Is there a gap in a weighted Fredkin chain?

Each site of an infinite chain has the states |u⟩, |d⟩, and H = Σhᵢ, where hᵢ acts on 3 consecutive sites as P₁ + 2P₂, with orthogonal projectors on
P₁: |udu⟩ − |uud⟩
P₂: |dud⟩ − |udd⟩
Bound Δ, the infimum of the positive spectrum over all finite defects and domain walls between zero-energy states.

Lower bounds on the levels εₘ are rounded down.

The moves conserve the count N(d). Up to period 3, the repeating patterns on which no term acts are u and d.

On 4 sites, h₁+h₂ splits the strings on which it acts into connected classes:
uuud uudu uduu: [[1,−1,0], [−1,2,−1], [0,−1,1]]/2, eigenvalues 0, 1/2, 3/2
uudd udud: [[3,−3], [−3,3]]/2, eigenvalues 0, 3
uddu duud dudu: [[2,0,−2], [0,1,−1], [−2,−1,3]]/2, characteristic polynomial x(2x² − 6x + 3), eigenvalues 0, (3 − √3)/2, (3 + √3)/2
uddd dudd ddud: [[1,−1,0], [−1,2,−1], [0,−1,1]], eigenvalues 0, 1, 3

On 5 sites, h₁+h₂+h₃ has these lowest classes:
uuuud uuudu uuduu uduuu: [[1,−1,0,0], [−1,2,−1,0], [0,−1,2,−1], [0,0,−1,1]]/2, characteristic polynomial x(x − 1)(2x² − 4x + 1), eigenvalues 0, (2 − √2)/2, 1, (2 + √2)/2
uuudd uudud uuddu uduud ududu: [[3,−3,0,0,0], [−3,4,0,−1,0], [0,0,3,0,−3], [0,−1,0,2,−1], [0,0,−3,−1,4]]/2, characteristic polynomial x(4x² − 14x + 3)(4x² − 18x + 15), eigenvalues 0, (7 − √37)/4, (9 − √21)/4, (7 + √37)/4, (9 + √21)/4
uuddd ududd uddud duudd dudud: [[3,−3,0,0,0], [−3,5,−2,0,0], [0,−2,4,0,−2], [0,0,0,3,−3], [0,0,−2,−3,5]]/2, characteristic polynomial x(2x² − 8x + 3)(2x² − 12x + 15), eigenvalues 0, (4 − √10)/2, (6 − √6)/2, (4 + √10)/2, (6 + √6)/2
udduu duuud duudu duduu: [[2,0,0,−2], [0,1,−1,0], [0,−1,2,−1], [−2,0,−1,3]]/2, characteristic polynomial x(4x³ − 16x² + 17x − 4), eigenvalues 0, 0.329, 1.26, 2.41
udddu duddu dduud ddudu: [[2,−2,0,0], [−2,4,0,−2], [0,0,1,−1], [0,−2,−1,3]]/2, characteristic polynomial x(2x³ − 10x² + 13x − 4), eigenvalues 0, 0.449, 1.43, 3.12

Lower bounds. Let εₘ be the least nonzero level of m consecutive terms with open ends. Terms more than 2 apart commute, so their products are ≥ 0, and ‖h‖ ≤ 2. Squaring the block and adding its translates, as Knabe did, then gives Δ ≥ (mεₘ − 2² × 2)/(m − 2), which no length below makes positive. A semidefinite program also looks for a γ for which H² − γH splits into positive m-term pieces and positive distant products, so Δ ≥ γ.
m | largest matrix | εₘ ≥ | in the class of | unknowns in the program | γ | seconds
3 | 5 | 0.2293 | uuudd | 10 | fails (≈ −1.4) | 0.02
4 | 9 | 0.1492 | uuuudd | 44 | fails (≈ −0.30) | 0.03
5 | 14 | 0.0759 | uuuuddd | 168 | fails (≈ −0.16) | 0.05
6 | 28 | 0.0596 | uuuuuddd | – | not run | 0.02
7 | 48 | 0.0332 | uuuuudddd | – | not run | 0.05
8 | 90 | 0.0290 | uuuuuudddd | – | not run | 0.08
9 | 165 | 0.0171 | uuuuuuddddd | – | not run | 0.2

Upper bounds. H maps a finite defect in such patterns only to other shapes and positions of it, and any positive level among these is at least Δ (z is the Bloch phase per step, tried at ±1). A search of hundreds of defects for low levels gave this example:
- …uuu d uuu… only hops, in steps of 1. On it 2H = 2 − z − z⁻¹. Its rank is 0 at z = 1 but 1 at z = −1. So a band rises continuously from zero, as about 0.50 times the squared change in wave number.

Hence Δ = 0, and no block of any length could give a positive bound.